Pairing of 22 active neutrons in the orbits above ⁵⁶Ni: quasi-spin bounds

Above a frozen core, the model keeps five levels (p3/2, f5/2, p1/2, g9/2, d5/2) at ε = 0, 0.8, 1.1, 3.5, 6 MeV, with room for 2, 3, 1, 5, 3 time-reversed pairs. Of the 22 neutrons, one in p3/2 and one in d5/2 stay unpaired (seniority 2), and their fixed energy 6 is left out. With p_j pairs in level j, and S₊ = Σ S_j₊ creating a pair in any state,
H = 1.6 p₂ + 2.2 p₃ + 7 p₄ + 12 p₅ − G S₊S₋, G = 0.25 MeV.
Bound the lowest energy E in this sector.

Bounds are rounded outwards (lower ones down, upper ones up), and the terms that go into them to the safe side. Gaps come from the printed numbers, unless stated otherwise.

Blocking leaves Ω = 1, 3, 1, 5, 2 places for 10 pairs. The levels are quasi-spins 1/2, 3/2, 1/2, 5/2, 1, with S_j₊S_j₋ = p_j(Ω_j − p_j + 1). The Fermi sea p = (1, 3, 1, 5, 0) gives E ≤ 42 − 0.25·(1·1 + 3·1 + 1·1 + 5·1) = 39.5. The total quasi-spin is ≤ 6, so its Casimir gives S₊S₋ ≤ 10·3 = 30 and E ≥ 42 − 0.25·30 = 34.5. The state φ that attains 30 fills each level to 5/6, and has energy (5/6)·66 − 7.5 ≤ 47.5000.

Schur complement. The state φ draws 10 of 12 places without replacement, so its energy variance is (10·2/11)·[545.52/12 − (66/12)²] ≤ 27.65455. Orthogonal to φ the quasi-spin is ≤ 5, so S₊S₋ ≤ 9·2 and H ≥ 42 − 0.25·18 = 37.5. The lower root of (47.5 − E)(37.5 − E) = 27.65455 gives E ≥ 35.2436.

Barta. No off-diagonal element of H is positive, so E is at least the least local energy Hψ/ψ of any ψ > 0. With the amplitude Π x_j^p_j on each placement of the 10 pairs, Hψ/ψ = Σ 2ε_j p_j − G[10 + (Σ p_j/x_j)(Σ (Ω_j − p_j) x_j)]. For x = 1, 0.874, 0.827, 0.451, 0.0584, the five lowest of the 13 fillings p and the highest are
(1, 3, 1, 3, 2): 52 − 0.25·(10 + 46.54015·0.902) ≥ 39.0051
(1, 3, 1, 5, 0): 42 − 0.25·(10 + 16.72816·0.1168) ≥ 39.0115
(0, 2, 1, 5, 2): 64.4 − 0.25·(10 + 48.83057·1.874) ≥ 39.0228
(1, 2, 0, 5, 2): 62.2 − 0.25·(10 + 48.62138·1.701) ≥ 39.0237
(1, 1, 1, 5, 2): 62.8 − 0.25·(10 + 48.68641·1.748) ≥ 39.0240
(0, 3, 1, 5, 1): 54 − 0.25·(10 + 32.85145·1.0584) ≥ 42.8075
So E ≥ 39.0051.

Pair vibrations (RPA). Close the lowest four levels, with ten pairs and energy 42. Let b = S_j₋/√Ω_j above and S_j₊/√Ω_j below. Then b†b is at most the number of excitations and [b, b†] ≤ 1, so Bogoliubov's sum of squares for true bosons, if stable, still bounds H from below. The modes solve
1/z + 3/(z − 1.6) + 1/(z − 2.2) + 5/(z − 7) + 2/(12 − z) = 1/0.25.
At z = 8.86102 the left side is at most 0.112854 + 0.413166 + 0.150128 + 2.686699 + 0.637150 < 1/0.25, so this chemical potential is stable, and the roots below that are ≤ 0.14081, 1.95717, 2.72258 and 8.86102. Their shifts from the closed levels give the zero-point energy, so E ≥ 42 − (0.14081 − 0) − (1.95717 − 1.6) − (2.72258 − 2.2) − (8.86102 − 7) ≥ 39.1184.

Cauchy–Schwarz. Here the hole ordering S₊S₋ = S₋S₊ + 8 does better. With weights w = 0.020833, 0.072115, 0.02551, 0.25, 0.631542 of sum 1, S₋S₊ ≤ Σ S_j₋S_j₊/w_j, so H ≥ Σ f_j(p_j) − 2 with convex f_j:
f₁ = −(0.25/0.020833)(p + 1)(1 − p), increments 12.0002
f₂ = 1.6 p − (0.25/0.072115)(p + 1)(3 − p), increments −1.8667, 5.0667, 12.0001
f₃ = 2.2 p − (0.25/0.02551)(p + 1)(1 − p), increments 12.0001
f₄ = 7 p − (0.25/0.25)(p + 1)(5 − p), increments 4.0000, 6.0000, 8.0000, 10.0000, 12.0000
f₅ = 12 p − (0.25/0.631542)(p + 1)(2 − p), increments 12.0000, 12.7917
The 10 smallest increments end at 12.0001 (next: 12.0002) and give p = (0, 3, 1, 5, 1), so E ≥ −12.0002 + 4.8 + 2.2 + 35 + 11.20828 − 2 ≥ 39.2080.

The projected BCS state (S₁₊ + 0.87 S₂₊ + 0.82 S₃₊ + 0.42 S₄₊ + 0.033 S₅₊)¹⁰|blocked⟩/10! has a squared norm of about 5.36×10⁻⁵, the t¹⁰ coefficient of (1 + t) (1 + 0.7569 t)³ (1 + 0.6724 t) (1 + 0.1764 t)⁵ (1 + 0.001089 t)². It has ⟨p⟩ ≈ 0.998, 2.99, 0.997, 4.94, 0.0716 and, from unrounded values, Σ 2ε_j⟨p_j⟩ ≤ 42.430992 and ⟨S₊S₋⟩ ≥ 12.859388, so E ≤ 42.430992 − 0.25·12.859388 ≤ 39.21615. Barta's least and greatest local energies Hψ/ψ for a converged ψ > 0 (13 components, 9 ms) give 39.21342 ≤ E ≤ 39.21343, with ⟨p⟩ ≈ 0.998, 2.99, 0.997, 4.94, 0.0720. That upper bound is a gain of 0.28657 MeV on the sea, of which this projected state misses 0.95%.

The column G = 0.25 gives the gap from each lower bound above to 39.21343, as a share of that gain. The other two use their own gains, and retuned, unrounded bounds.
method | G = 0.0625 | G = 0.25 | G = 1 | time
Casimir | 9759% | 1645% | 112% | <1 ms
Schur | 19207% | 1385% | 36% | <1 ms
Barta | 95% | 73% | 3.2% | 20 ms
bosons | 2.6% | 33% | 24% | 70 ms
Cauchy–Schwarz | 0.039% | 1.9% | 24% | 50 ms